Extending a lower bound as orbitals are added: two Si–H σ bonds and one lone pair of fluorosilane with its Si–H5 bond stretched to 2.00 Å

Fluorosilane (FH₃Si, SMILES F[SiH3]), with its Si–H5 bond stretched from 1.45 to 2.00 Å. Bond lengths in Å: Si–H3 1.45. We keep 6 electrons in 5 localized RHF/6-31G orbitals, and freeze the other 20. Filled in the mean field: 1 = p(F), 2 = σ(Si–H3), 3 = σ(Si–H5). Empty: 4 = σ*(Si–H5), 5 = σ*(Si–H3).

Let a_p and b_p remove an up and a down electron from orbital p, and E_pq = a_p†a_q + b_p†b_q. Then H = Σ h_pq E_pq + ½ Σ (pq|rs) (E_pq E_rs − δ_qr E_ps) is defined by these rounded integrals, with h_pq = h_qp and (pq|rs) = (qp|rs) = (rs|pq). Any others are set to zero. That can drop small repulsion integrals. With that and the rounding, this H is only a model of the active space. Energies are in millihartree.
h11 = −2406, h22 = −2145, h33 = −1852, h44 = −1594, h55 = −1514, h12 = 15, h13 = −53, h14 = 55, h15 = −24, h23 = −71, h24 = −29, h25 = −50, h34 = −128, h35 = −46, h45 = −62
(11|11) = 865, (11|22) = 237, (11|33) = 217, (11|44) = 260, (11|55) = 268, (22|22) = 575, (22|33) = 245, (22|44) = 274, (22|55) = 503, (33|33) = 470, (33|44) = 434, (33|55) = 260, (44|44) = 434, (44|55) = 285, (55|55) = 480
(13|13) = 2, (14|14) = 19, (15|15) = 5, (23|23) = 8, (24|24) = 17, (25|25) = 123, (34|34) = 126, (35|35) = 15, (45|45) = 18
(11|12) = −3, (11|13) = 5, (11|14) = −94, (11|15) = 39, (11|23) = 2, (11|24) = −4, (11|25) = 33, (11|34) = 42, (11|35) = −3, (11|45) = −14, (22|12) = 3, (22|13) = 6, (22|14) = 5, (22|15) = −10, (22|24) = −14, (22|25) = −82, (22|34) = 59, (22|35) = 37, (22|45) = 19, (33|12) = 2, (33|13) = −8, (33|14) = 22, (33|23) = 11, (33|24) = 30, (33|25) = 36, (33|34) = −64, (33|35) = −7, (33|45) = 16, (44|13) = −5, (44|14) = 16, (44|23) = 8, (44|24) = 22, (44|25) = 40, (44|34) = −51, (44|35) = −5, (44|45) = 10, (55|12) = 3, (55|13) = 6, (55|14) = 2, (55|15) = −7, (55|24) = −10, (55|25) = −74, (55|34) = 59, (55|35) = 26, (55|45) = 12
(12|24) = 2, (12|25) = −4, (12|45) = 2, (13|25) = 2, (13|34) = 13, (14|15) = −7, (14|24) = 2, (14|34) = −9, (14|45) = 2, (15|24) = 2, (15|25) = 4, (23|24) = 10, (23|25) = 15, (23|34) = 11, (23|35) = 6, (23|45) = 7, (24|25) = 13, (24|34) = −4, (24|35) = 6, (24|45) = 12, (25|34) = 12, (25|35) = −9, (25|45) = −8, (34|35) = 11, (34|45) = −6, (35|45) = 13

We have numbered the empty orbitals roughly in order of falling occupation, from a preliminary diagonalization of the whole active space. We begin with orbitals 1 to 4, dropping every term of H that has another, and then bring back orbital 5. H, E₀, the operators and the sums over orbitals always refer to the orbitals kept so far.

E₀ is the lowest energy of this finite-basis H for 6 electrons with total spin 0. ⟨H⟩ is linear in the moments γ_pq = ⟨E_pq⟩ and Γ(pq|rs) = ⟨E_pq E_rs⟩ − δ_qr γ_ps, the spin-free one- and two-electron reduced density matrices (RDMs). As H is real, we can take the state to be real, with γ_pq = γ_qp and Γ(pq|rs) = Γ(rs|pq) = Γ(qp|sr). Minimizing ⟨H⟩ over all values of the moments that meet a chosen set of necessary conditions is a semidefinite program, and gives a lower bound (the variational 2-RDM method, or bootstrap).

Our operators are the excitations E_pq, the triplet excitations M_pq = √6 b_p†a_q, the singlet pairs S_pq = b_q a_p + b_p a_q, the triplet pairs T_pq = √6 a_q a_p, the hole pairs S† and T†, and c_p = √2 a_p and c†. The square roots only clear fractions. Averaging a state over all directions of its spin leaves γ and Γ unchanged, so we always do so, for trial states too. Then γ and Γ determine the averages of our operators' products. Normal ordering gives
⟨M_pq†M_rs⟩ = 3δ_pr γ_qs − Γ(qp|rs) − 2Γ(qs|rp)
⟨S_pq†S_rs⟩ = Γ(pr|qs) + Γ(ps|qr)

The N-representability conditions that we impose are:
- Sum rules, two for the number of electrons and one for the total spin: Σ γ_pp = 6, Σ_r Γ(pq|rr) = 5γ_pq and Σ_r Γ(pr|rq) = −γ_pq.
- Box bounds: 0 ≤ γ_pp ≤ 2, 0 ≤ Γ(pp|qq) ≤ 4, and any other γ is within ±1 and Γ within ±2.
- ⟨A†A⟩ ≥ 0 for each single operator A above.
- The square O†O has ⟨O†O⟩ ≥ 0 for every real combination O of the operators in a chosen basis, so that their moment matrix ⟨A†B⟩ is positive semidefinite. It has a block for each type of operator, and the constant 1 counts as type E. Complete blocks give the P (S, T), Q (S†, T†) and G (E, M) conditions. With only two holes, as at the start, Q alone would already be exact.

This H is small enough to diagonalize, so we do that first. To make a trial state, we take the main kets of the exact lowest state, and optimize and round their amplitudes. This trial state, which we don't normalize, gives an upper bound. In its kets, pq creates the singlet pair a_p†b_q† + a_q†b_p†, and pp creates a_p†b_p†.
ψ = 200|11 22 33⟩ − 35|11 22 44⟩ − 4|13 22 44⟩ − 3|11 23 44⟩ − 2|11 33 44⟩ − 2|22 33 44⟩ + |11 22 34⟩
Its energy is U ≈ −8142.781, and its correlation energy, counted from its first ket, is 23. The orbitals hold 2.00, 2.00, 1.94 and 0.06 electrons. By the gap we mean U minus the lower bound, and by a gain or loss a rise or fall of the lower bound. We also solve with complete blocks beforehand, and use that bound and E₀ to judge our progress and decide when to stop.

We start with these operators in the basis:
Complete blocks: S, S†, T, T†
The bound is then −8142.826.

At each step we look for single operators or small groups that would rule out the current minimizer, and shortlist them, mainly by cheap estimates that use ψ. We try each candidate by solving again, and keep the one that raises the bound most per operator. Those that we show or work through are picked afterwards: the winner, and a sample that favours large gains and violations. Choices are made before rounding, and ties or very near ties are broken arbitrarily. Gains, losses and computed bounds follow from the rounded gaps, so a very small gain or loss shows as zero. Moments, matrix entries, weights and other diagnostics are each rounded from unrounded values, so they can disagree in the last digits, or show as zero when small. Numbers are computed in floating point unless they are called proved. Proved bounds are rounded outwards, and the windows between them come from the printed numbers, as do percentages. By the minimizer we mean the optimal moments, taken near their analytic centre if they aren't unique.

We add nothing here, and accept this gap against the 0.045 that complete blocks would leave. We try removing each operator in turn, and drop 17 that add little. We keep these, with a gap of 0.045:
Complete blocks: S†
Block T†: all but T12†

The sum-of-squares certificate for the conditions that we chose, rounded to rational numbers and verified in exact arithmetic, proves E₀ ≥ −8142.827.

With the trial state, we have proved −8142.827 ≤ E₀ ≤ −8142.781, a window of 0.046, or 0.20% of ψ's correlation energy. Our earlier diagonalization gave E₀ ≈ −8142.826, so the lower bound is off by 0.001 and the upper by 0.045.

Now bring back orbital 5, σ*(Si–H3). That can lower E₀, so the last lower bound need not hold.

As before, we first diagonalize H, solve with complete blocks, and make a trial state:
ψ = 500|11 22 33⟩ − 88|11 22 44⟩ − 47|11 33 55⟩ − 9|11 22 45⟩ − 9|13 22 44⟩ + 8|11 44 55⟩ − 7|11 23 44⟩ − 7|11 33 45⟩ − 5|11 23 55⟩ − 5|11 33 44⟩ − 5|22 33 44⟩ − 4|11 22 55⟩ + 4|11 23 45⟩ + 3|11 22 34⟩ + 2|11 24 33⟩ + 2|11 24 55⟩ + 2|11 35 44⟩ + 2|12 33 55⟩ + 2|22 33 45⟩ + |12 33 44⟩
Its energy is U ≈ −8155.911, and its correlation energy, counted from its first ket, is 36. The orbitals hold 2.00, 1.98, 1.94, 0.06 and 0.02 electrons.

With the basis that we have, the bound is −11833.

No operator in the basis acts on the new orbital yet. So for as long as box bounds account for over 30% of the gap, we try whole classes of operators that do, and keep the class that gains most per operator if it closes at least a fifth of the gap. The gap is 3677.
The off-diagonal moments that lower the minimizer's energy most, relative to ψ, are Γ(22|25) = 2 (0.00 in ψ; coefficient −164 in ⟨H⟩, counting every term with this moment), Γ(25|55) = 2 (0.00 in ψ; coefficient −148 in ⟨H⟩) and γ34 = 1 (0.01 in ψ; coefficient −256 in ⟨H⟩).
add | gain
E15, E25, E35, E45 | 328
E15, E25, E35, E45, E51, E52, E53, E54, E55 | 1157
E51, E52, E53, E54 | 4
M15, M25, M35, M45 | 463
M15, M25, M35, M45, M51, M52, M53, M54, M55 | 1504
M51, M52, M53, M54 | 357
S15, S25, S35, S45, S55 | 996
S15†, S25†, S35†, S45†, S55† | 3247
T15, T25, T35, T45 | 4
T15†, T25†, T35†, T45† | 284
We keep S15†, S25†, S35†, S45† and S55†.

The dual solution is a certificate: it writes ⟨H⟩ as the bound plus nonnegative terms, such as weighted squares. A term's slack is its value in ψ, so the slacks add up to the gap and show where the bound, or ψ, falls short. In a tight certificate, an operator's square can therefore have a large weight only if the operator nearly annihilates ψ. A certificate's split into squares isn't unique, so squares that we quote in different places can come from different splits.

The gap is 430.
Terms with most slack, taking at most one from each block: 42(2 − Γ(23|52)) has 84; the square of S35† + 0.84 S24† + 0.65 S45† − 0.48 S25† + … with weight 56 has 65.
Off the diagonal, the energy is lowered most by Γ(22|35) = −1.96 (0.00 in ψ; coefficient 74 in ⟨H⟩), Γ(11|25) = −1.88 (0.00 in ψ; coefficient 66 in ⟨H⟩), Γ(22|45) = −1.74 (0.01 in ψ; coefficient 38 in ⟨H⟩) and Γ(11|45) = 2 (0.02 in ψ; coefficient −28 in ⟨H⟩).
add | gain
E15, E25, E35, E45 | 44
E15, E25, E35, E45, E51, E52, E53, E54, E55 | 91
E51, E52, E53, E54 | 12
M15, M25, M35, M45 | 59
M15, M25, M35, M45, M51, M52, M53, M54, M55 | 116
M51, M52, M53, M54 | 7
S15, S25, S35, S45, S55 | 62
T15, T25, T35, T45 | 38
T15†, T25†, T35†, T45† | 285
We keep T15†, T25†, T35† and T45†.

In tables, O combines the new operators, and perhaps some already in the basis, so that its square has a negative average at the minimizer.

Steps 1 and 2, showing only what we keep:
step | gap | add | O | ⟨O†O⟩ | in ψ | gain
1 | 144.5 | T12† | T12† + T35† | −7.9 | 0.18 | 21.9
2 | 122.6 | S25, S55 | S25 − S55 | −1.1 | 0.04 | 34.5

Step 3. The gap is 88.1. We try 23 candidates, and show 9.
Slack in each block or other part of the certificate, leaving out any that rounds to zero: S 3, S† 80, T† 5.
(a) The minimizer has Γ(45|45) = −1.88 (0.01 in ψ; coefficient 18 in ⟨H⟩), γ44 = 0.13, γ55 = 0.04, Γ(44|55) = 0.05 and Γ(45|54) = −0.02. For O = M45 − M54,
⟨O†O⟩ = [3γ55 − 2Γ(44|55) − Γ(45|54)] + [3γ44 − 2Γ(44|55) − Γ(45|54)] + 6Γ(45|45) = 0.04 + 0.31 − 11.28 = −10.93, against 0.3 in ψ.
Adding M45 and M54 gains 23.8.
(b) The minimizer has Γ(44|44) = 0.08 and Γ(55|55) = 0.00. For O = S44 + S55,
⟨O†O⟩ = 2Γ(44|44) + 2Γ(55|55) + 4Γ(45|45) = 0.16 + 0.00 − 7.52 = −7.36, against 0.18 in ψ.
Adding S44 gains 24.1.
(c) The minimizer has Γ(35|45) = −0.23 (0.00 in ψ; coefficient 26 in ⟨H⟩), Γ(33|44) = 0.05 and Γ(34|43) = 0.02. For O = S55 + 0.9 S34,
⟨O†O⟩ = 2Γ(55|55) + 0.81[Γ(33|44) + Γ(34|43)] + 3.6Γ(35|45) = 0.00 + 0.06 − 0.83 = −0.77, against 0.038 in ψ.
Adding S34 gains 9.0.
Gains from other candidates: E35 and E45 → 15.8; E45 and E54 → 23.0; M34 and M44 → 24.2; M45 and M55 → 0.4; S24 → 4.3; S33 → 7.7.
We keep S44, which takes a singlet pair from σ*(Si–H5). Since S44 takes an electron from the nearly empty σ*(Si–H5), it nearly annihilates ψ, and its square averages to only 0.12 there. The new certificate has S44 in the square of S55 + 0.85 S25 + 0.33 S44, with weight 10, and its cross terms with S44 supply 14 of the coefficient 18 of Γ(45|45) in ⟨H⟩.

Step 4. The gap is 64.0. We try 22 candidates, and show 9.
Slack by part: S 3, S† 55, T† 6.
Terms with most slack: the square of S35† + 0.36 S45† − 0.29 S25† − 0.16 S34† + … with weight 113 has 36.
(a) The minimizer has Γ(34|55) = −0.24 (0.00 in ψ; coefficient 118 in ⟨H⟩) and Γ(45|55) = −0.20 (0.00 in ψ; coefficient 24 in ⟨H⟩). For A = M45, B = M35 and C = M55,
⟨A†A⟩ = 3γ55 − 2Γ(44|55) − Γ(45|54) = 0.03
⟨A†B⟩ = −2Γ(34|55) − Γ(35|54) = 0.69, ⟨B†B⟩ = 3γ55 − 2Γ(33|55) − Γ(35|53) = 0
⟨A†C⟩ = −3Γ(45|55) = 0.61, ⟨B†C⟩ = −3Γ(35|55) = 0.26, ⟨C†C⟩ = 3γ55 − 3Γ(55|55) = 0.14
So O = A − 0.7B − 0.5C has ⟨O†O⟩ = −1.3, against 0.06 in ψ.
Adding M35, M45 and M55 gains 28.8.
(b) The minimizer has Γ(34|44) = 0.26 (0.00 in ψ; coefficient −102 in ⟨H⟩), Γ(33|44) = 0.04, Γ(34|43) = 0.00 and Γ(44|44) = 0.12. For O = S34 − 0.8 S44,
⟨O†O⟩ = [Γ(33|44) + Γ(34|43)] + 1.28Γ(44|44) − 3.2Γ(34|44) = 0.04 + 0.15 − 0.83 = −0.64, against 0.088 in ψ.
Adding S34 gains 27.1.
(c) The minimizer has Γ(34|55) = −0.24 (0.00 in ψ; coefficient 118 in ⟨H⟩), Γ(35|54) = −0.21 (0.00 in ψ; coefficient 26 in ⟨H⟩), γ55 = 0.05, Γ(33|55) = 0.07, Γ(35|53) = 0.01, Γ(44|55) = 0.06 and Γ(45|54) = −0.01. For O = M35 − M45,
⟨O†O⟩ = [3γ55 − 2Γ(33|55) − Γ(35|53)] + [3γ55 − 2Γ(44|55) − Γ(45|54)] + 2[2Γ(34|55) + Γ(35|54)] = 0.00 + 0.04 − 1.38 = −1.34, against 0.06 in ψ.
Adding M35 and M45 gains 23.2.
Gains from other candidates: E35, E44 and E45 → 13.9; E35 and E45 → 10.8; M34 and M55 → 14.2; S24 → 0.2; S35 → 2.7; S45 → 5.4.
We keep S34, which takes a singlet pair from σ(Si–H5) and σ*(Si–H5). Since S34 takes an electron from the nearly empty σ*(Si–H5), it nearly annihilates ψ, and its square averages to only 0.0021 there. The new certificate has S34 in the square of S34 − 0.45 S44 − 0.42 S25 + 0.06 S55, with weight 98, and its cross terms with S34 supply 25 of the coefficient 26 of Γ(35|45) in ⟨H⟩.

Step 5. The gap is 36.9. We try 23 candidates, and show 7.
Terms with most slack: the square of S35† − 0.7 S34† − 0.68 S25† + 0.38 S45† + … with weight 35 has 14; the square of S34 − 0.5 S44 − 0.11 S55 + … with weight 84 has 3.2; the square of T23† + 0.62 T24† + 0.35 T25† + 0.3 T12† + … with weight 17 has 2.9.
add | O | ⟨O†O⟩ | in ψ | gain
E25, E34, E43 | E25 + 0.8 E34 + 0.4 E43 | −0.19 | 0.14 | 2.1
E35, E42, E55 | E35 + 0.8 E55 − 0.1 E42 | −0.18 | 0.048 | 2.7
E35, E44, E55 | E35 + 0.8 E55 − 0.5 E44 | −0.27 | 0.056 | 1.8
M35, M45 | M45 − 0.9 M35 | −0.51 | 0.056 | 5.4
S22 | S55 + 0.2 S22 | −0.043 | 0.046 | 2.8
S33 | S34 − S44 − 0.4 S33 | −0.55 | 0.19 | 9.4
S45 | S34 − S45 | −0.44 | 0.006 | 7.6
We keep S33, which takes a singlet pair from σ(Si–H5). To see why S44 and S33 go together, note that S44|11 22 44⟩ = S33|11 22 33⟩. These kets have amplitudes −88 and 500 in ψ, so they cancel in S44 + 0.18 S33. Its square averages to 0.0051 in ψ, against 0.12 for S44 alone. The new certificate has S33 in the square of S44 − 0.88 S34 − 0.2 S25 + 0.17 S33 + …, with weight 51, and its cross terms with S33 supply −30 of the coefficient −128 of Γ(33|34) in ⟨H⟩.

Step 6. The gap is 27.52. We try 22 candidates, and show 8.
Terms with most slack: the square of S34† − 0.83 S22† + 0.52 S25† − 0.44 S35† + … with weight 38 has 9; the square of T23† + 0.85 T24† + 0.74 T25† + 0.68 T34† + … with weight 14 has 3.7.
(a) The minimizer has Γ(44|45) = 0.90 (0.01 in ψ; coefficient 20 in ⟨H⟩), Γ(44|44) = 0.08, Γ(44|55) = 0.06 and Γ(45|54) = −0.04. For O = S44 − S45,
⟨O†O⟩ = 2Γ(44|44) + [Γ(44|55) + Γ(45|54)] − 4Γ(44|45) = 0.16 + 0.02 − 3.60 = −3.42, against 0.10 in ψ.
Adding S45 gains 12.40.
(b) The minimizer has Γ(45|55) = −0.88 (0.00 in ψ; coefficient 24 in ⟨H⟩), γ55 = 0.05 and Γ(55|55) = 0.05. For O = M45 − M55,
⟨O†O⟩ = [3γ55 − 2Γ(44|55) − Γ(45|54)] + [3γ55 − 3Γ(55|55)] + 6Γ(45|55) = 0.07 + 0.00 − 5.28 = −5.21, against 0.07 in ψ.
Adding M45 and M55 gains 4.03.
(c) The minimizer has γ44 = 0.08 and γ45 = 0.01. For O = M44 + M45,
⟨O†O⟩ = [3γ44 − 3Γ(44|44)] + [3γ55 − 2Γ(44|55) − Γ(45|54)] + 2[3γ45 − 3Γ(44|45)] = 0.00 + 0.07 − 5.34 = −5.27, against 0.07 in ψ.
Adding M44 and M45 gains 4.03.
Gains from other candidates: E44 and E45 → 4.01; E44, E45 and E55 → 4.08; E44 and E54 → 3.59; M44, M45 and M54 → 4.11; S35 → 2.79.
We keep S45, which takes a singlet pair from σ*(Si–H5) and σ*(Si–H3). Note that S45|11 22 45⟩ = S33|11 22 33⟩. These kets have amplitudes −9 and 500 in ψ, so they cancel in S45 + 0.018 S33. Its square averages to 0.0019 in ψ, against 0.0031 for S45 alone. The new certificate has S45 in the square of S34 + 0.99 S25 − 0.58 S45 − 0.08 S55 − 0.025 S33 + …, with weight 31, and its cross terms with S45 supply 6.1 of the coefficient 24 of Γ(45|55) in ⟨H⟩.

Step 7. The gap is 15.12. We try 22 candidates, and show 6.
Terms with most slack: the square of S24† − 0.57 S22† + 0.44 S23† + 0.15 S25† + … with weight 96 has 5.0; the square of T23† + 0.75 T24† + 0.5 T25† + 0.29 T12† + … with weight 16 has 2.8.
add | O | ⟨O†O⟩ | in ψ | gain
E25, E34, E43 | E25 + 0.8 E34 + 0.3 E43 | −0.17 | 0.065 | 2.65
M22, M25 | M22 + 0.4 M25 | −0.020 | 0.011 | 0.64
M25, M52 | M25 − 0.15 M52 | −0.027 | 0.021 | 0.78
S14 | S44 + 0.6 S14 + 0.2 S33 | −0.029 | 0.030 | 0.67
S22 | S55 − 0.7 S25 + 0.2 S22 | −0.11 | 0.046 | 3.79
S24 | S24 − 0.9 S55 − 0.7 S34 | −0.089 | 0.084 | 1.58
We keep S22, which takes a singlet pair from σ(Si–H3). Note that S55|11 33 55⟩ = S22|11 22 33⟩. These kets have amplitudes −47 and 500 in ψ, so they cancel in S55 + 0.094 S22. Its square averages to 0.0013 in ψ, against 0.036 for S55 alone. The new certificate has S22 in the square of S25 − 0.97 S55 − 0.17 S44 − 0.13 S22 + …, with weight 58, and its cross terms with S22 supply −30 of the coefficient −164 of Γ(22|25) in ⟨H⟩.

Step 8. The gap is 11.33. We try 22 candidates, and show 7.
Terms with most slack: the square of S23† − 0.83 S22† + 0.61 S24† + 0.48 S25† + … with weight 51 has 2.7; the square of T23† + 0.56 T24† − 0.29 T35† + 0.28 T12† + … with weight 20 has 2.0; the square of S35 with weight 40 has 0.7.
Off the diagonal, the energy is lowered most by Γ(25|34) = −0.35 (−0.02 in ψ; coefficient 24 in ⟨H⟩), Γ(25|25) = −0.25 (−0.19 in ψ; coefficient 123 in ⟨H⟩) and γ34 = 0.024 (0.010 in ψ; coefficient −256 in ⟨H⟩).
add | O | ⟨O†O⟩ | in ψ | gain
E25, E43 | E25 + 0.2 E43 | −0.037 | 0.089 | 0.58
E34, E43, E45 | E34 − E45 + 0.2 E43 | −0.34 | 0.022 | 0.44
M22, M23 | M22 − 0.6 M23 | −0.030 | 0.016 | 0.67
M34, M45 | M45 + 0.9 M34 | −0.78 | 0.20 | 0.27
M44, M55 | M55 + 0.8 M44 | −0.024 | 0.0005 | 0.44
S24 | S24 − 0.9 S55 | −0.11 | 0.089 | 1.39
S35 | S35 − 0.8 S44 | −0.48 | 0.10 | 1.64
We keep S35, which takes a singlet pair from σ(Si–H5) and σ*(Si–H3).

Step 9. The gap is 9.69. We try 22 candidates, and show 9.
Slack by part: single operators 0.2, S 1.2, S† 4.5, T† 3.8.
add | O | ⟨O†O⟩ | in ψ | gain
E15, E45 | E15 − E45 | −0.042 | 0.020 | 0.24
E25, E34, E43, E52 | E25 + E34 + 0.4 E43 + 0.3 E52 | −0.44 | 0.17 | 4.44
E25, E43 | E25 + 0.2 E43 | −0.053 | 0.089 | 1.03
M14, M44 | M14 − M44 | −0.13 | 0.008 | 0.27
M14, M55 | M14 + M55 | −0.14 | 0.006 | 0.33
M25, M52, M54 | M25 + 0.7 M54 − 0.1 M52 | −0.19 | 0.087 | 0.29
S15 | S15 − S45 | −0.046 | 0.022 | 0.49
S23 | S55 − 0.6 S45 + 0.1 S22 − 0.1 S23 | −0.021 | 0.011 | 0.49
S24 | S24 − 0.9 S55 | −0.12 | 0.089 | 0.60
We keep E25, E34, E43 and E52. Note that E25|11 33 55⟩ = E52|11 22 33⟩. These kets have amplitudes −47 and 500 in ψ, so they cancel in E25 + 0.094 E52. Its square averages to 0.00081 in ψ, against 0.018 for E25 alone. The new certificate has E52 in the square of E25 + 0.21 E34 + 0.11 E52 + 0.06 E43, with weight 102, and its cross terms with E52 supply 22 of the coefficient 123 of Γ(25|25) in ⟨H⟩.

Step 10. The gap is 5.25. We try 35 candidates, and show 10.
Slack by part: single operators 0.2, E 0.2, S 1.2, S† 3.1, T† 0.6.
Terms with most slack: the square of S23† + 0.81 S24† − 0.49 S22† − 0.35 S11† + … with weight 46 has 1.6; the square of S35 − 0.66 S25 + 0.48 S45 + 0.11 S55 + … with weight 50 has 0.8.
(a) The minimizer has Γ(15|54) = 0.031 (0.000 in ψ; coefficient 0 in ⟨H⟩), Γ(14|55) = 0.029 (0.000 in ψ; coefficient 4 in ⟨H⟩), Γ(11|55) = 0.043, Γ(15|51) = −0.021, Γ(44|55) = 0.020 and Γ(45|54) = −0.001. For O = S15 − S45,
⟨O†O⟩ = [Γ(11|55) + Γ(15|51)] + [Γ(44|55) + Γ(45|54)] − 2[Γ(14|55) + Γ(15|54)] = 0.022 + 0.019 − 0.120 = −0.079, against 0.022 in ψ.
Adding S15 gains 0.65.
(b) The minimizer has Γ(44|55) = 0.020 (0.002 in ψ) and Γ(55|55) = 0.023 (0.018 in ψ). For A = M55 and B = M44,
⟨A†A⟩ = 3γ55 − 3Γ(55|55) = 0.000
⟨A†B⟩ = −Γ(44|55) − 2Γ(45|54) = −0.018, ⟨B†B⟩ = 3γ44 − 3Γ(44|44) = 0.005
So O = A + 0.9B has ⟨O†O⟩ = −0.028, against 0.0004 in ψ.
Adding M44 and M55 gains 0.23.
(c) The minimizer has γ44 = 0.068, γ55 = 0.023, Γ(11|44) = 0.131, Γ(14|41) = −0.06 and Γ(55|55) = 0.023. For O = M14 + M55,
⟨O†O⟩ = [3γ44 − 2Γ(11|44) − Γ(14|41)] + [3γ55 − 3Γ(55|55)] − 2[Γ(14|55) + 2Γ(15|54)] = 0.002 + 0.000 − 0.182 = −0.180, against 0.006 in ψ.
Adding M14 and M55 gains 0.42.
Gains from other candidates: E14 → 0.23; E45 → 0.14; E54 → 0.24; S13 → 0.18; S14 → 0.54; S23 → 0.44; S24 → 0.48.
We keep S15, which takes a singlet pair from p(F) and σ*(Si–H3).

With 23 operators added, the gap is 4.60. We stop here to keep the program small. We try removing each operator in turn, but drop none.

The sum-of-squares certificate for the conditions that we chose, rounded to rational numbers and verified in exact arithmetic, proves E₀ ≥ −8160.52. These are some of its main squares:
weight | operator | slack
170 | S22† − 0.35 S25† + 0.11 S55† − 0.1 S24† + … | 0.22
94 | E25 + 0.13 E34 + 0.11 E52 + 0.04 E43 | 0.10
66 | E34 + 0.18 E43 + … | 0.14
64 | S25 − 0.84 S55 − 0.53 S35 − 0.31 S45 + … | 0.39
28 | S44 − 0.95 S34 + 0.38 S55 + 0.37 S45 + … | 0.18
Note that S22†|11 33 55⟩ = S55†|11 22 33⟩. These kets have amplitudes −47 and 500 in ψ, so they cancel in S22† + 0.094 S55†. Its square averages to 0.0021 in ψ, against 0.037 for S22† alone.

With the trial state, we have proved −8160.52 ≤ E₀ ≤ −8155.91, a window of 4.61, or 13% of ψ's correlation energy. Our earlier diagonalization gave E₀ ≈ −8155.98, so the lower bound is off by 4.54 and the upper by 0.07.

Here is a summary, with the gaps that complete blocks would leave, alone and with the T1 and T2 conditions (⟨O†O + OO†⟩ ≥ 0 for every cubic O):
orbitals | operators kept | gap | with P, Q and G | with T1 and T2 too
4 | 15 | 0.045 | 0.045 | 0.045
5 | 38 | 4.60 | 0.583 | 0.071